Three different atoms in a one-dimensional trap

Atoms A, B and C of masses 6, 3 and 4 move on a continuous line, each in a harmonic trap with ħ = ω = 1. Pairs repel by gδ(x − x′), with g(AB) = 0, g(AC) = 3 and g(BC) = 3. E is the second level of odd parity of the internal motion, without the centre of mass's ½.

Bounds are rounded outwards (lower ones down, upper ones up). Gaps come from the printed numbers.

In mass-scaled coordinates this is a plane oscillator, where a pair of reduced mass μ makes a δ line of strength γ = g√μ: 3√(12/5) = 4.6476 for AC and 3√(12/7) = 3.9279 for BC. Each ordering fills a wedge of angle φ, with cos²φ = 2 × (12/5)/6² = 2/15 (68.58°) for BAC, cos²φ = 2 × (12/7)/3² = 8/21 (51.89°) for ABC and cos²φ = (12/5) × (12/7)/4² = 9/35 (59.53°) for ACB. Free levels are 2, 2, 4, 4, 4, 4, 6, 6, …, and hard cores on all three pairs give 1 + 180°/59.53° in ACB, so 2 ≤ E ≤ 4.024.

In the free states with (1, 0) and (0, 1) quanta along and across AB, √π V = 4.6476 × [[2/15, 0.3399], [0.3399, 13/15]] + 3.9279 × [[8/21, −0.4856], [−0.4856, 13/21]] ≈ [[2.116, −0.328], [−0.328, 6.459]], with eigenvalues 2.091 and 6.484, so first order estimates 2 + 6.484/√π = 5.658, beyond even the hard-core value.

Weinstein weakens each line by letting it act on only n Hermite modes. With G their free resolvent, each negative eigenvalue of 1/γ + G(ε) is a level lifted above ε. Take ε = 3.3 and the mode x exp(−x²/2), which leaves 1.8 for the motion across. On one line G = Γ(−0.65)/2Γ(−0.15) = 0.2641. Between lines whose directions differ by θ, √π G = Σⱼ C(2j, j) 4⁻ʲ cos²ʲ⁻¹θ (cos²θ − 2j sin²θ)/(2j + 2 − ε):
AC and BC, θ = 180° − 59.53°: −√(9/35) × [−1/1.3 − (43/70)/0.7 − (513/1960)/2.7 − (243/2800)/4.7 − 0.0264/6.7 + …], so the whole series gives G = 0.5056.
On AC and BC, 1/γ + G = [[0.2152 + 0.2641, 0.5056], [0.5056, 0.2546 + 0.2641]], with eigenvalues −0.0070 and 1.00. Of two free levels under 3.3, one can stay, so E ≥ 3.3. At 3.35, [[0.529, 0.517], [0.517, 0.568]] lifts zero of two, too few.

Rayleigh–Ritz with polynomials in each wedge's polar coordinates gives upper bounds. Gaps are relative to the shift from 2, about 1.43.
n | trial functions | lower | upper | gap | time
1 | hard cores | 3.30 | 4.03 | 51% | 70 ms
2 | 18 | 3.423 | 3.450 | 1.9% | 70 ms
4 | 60 | 3.43043 | 3.43112 | 0.048% | 80 ms
8 | 126 | 3.431020 | 3.431103 | 0.0058% | 0.11 s
16 | 270 | 3.431090 | 3.431103 | 0.00091% | 0.19 s
32 | 432 | 3.4311005 | 3.4311024 | 0.00013% | 0.43 s
So 3.4311005 ≤ E ≤ 3.4311024. Eight modes give 2.749 without AC (whose trial ⟨V⟩ is 0.221) and 2.782 without BC (whose trial ⟨V⟩ is 0.246).

The same methods enclose the other low levels of this symmetry.
level | free | bounds (lower at n = 8) | all cores hard
lowest | 2 | [2.355758, 2.355845] | 1 + 180°/68.58° ≈ 3.625 in BAC
third | 4 | [4.000420, 4.000421] | 1 + 180°/51.89° ≈ 4.469 in ABC
fourth | 4 | [4.32765, 4.32790] | 3 + 180°/68.58° ≈ 5.625 in BAC
fifth | 4 | [5.189334, 5.189335] | 3 + 180°/59.53° ≈ 6.024 in ACB
sixth | 4 | [5.34202, 5.34238] | 1 + 360°/68.58° ≈ 6.249 in BAC

Scaling all couplings:
g(AC), g(BC) | lower at n = 16 | upper
0.3, 0.3 | 2.3242905 | 2.3242909
1.5, 1.5 | 3.0627982 | 3.0628053
6, 6 | 3.693774 | 3.693787
30, 30 | 3.9405054 | 3.9405147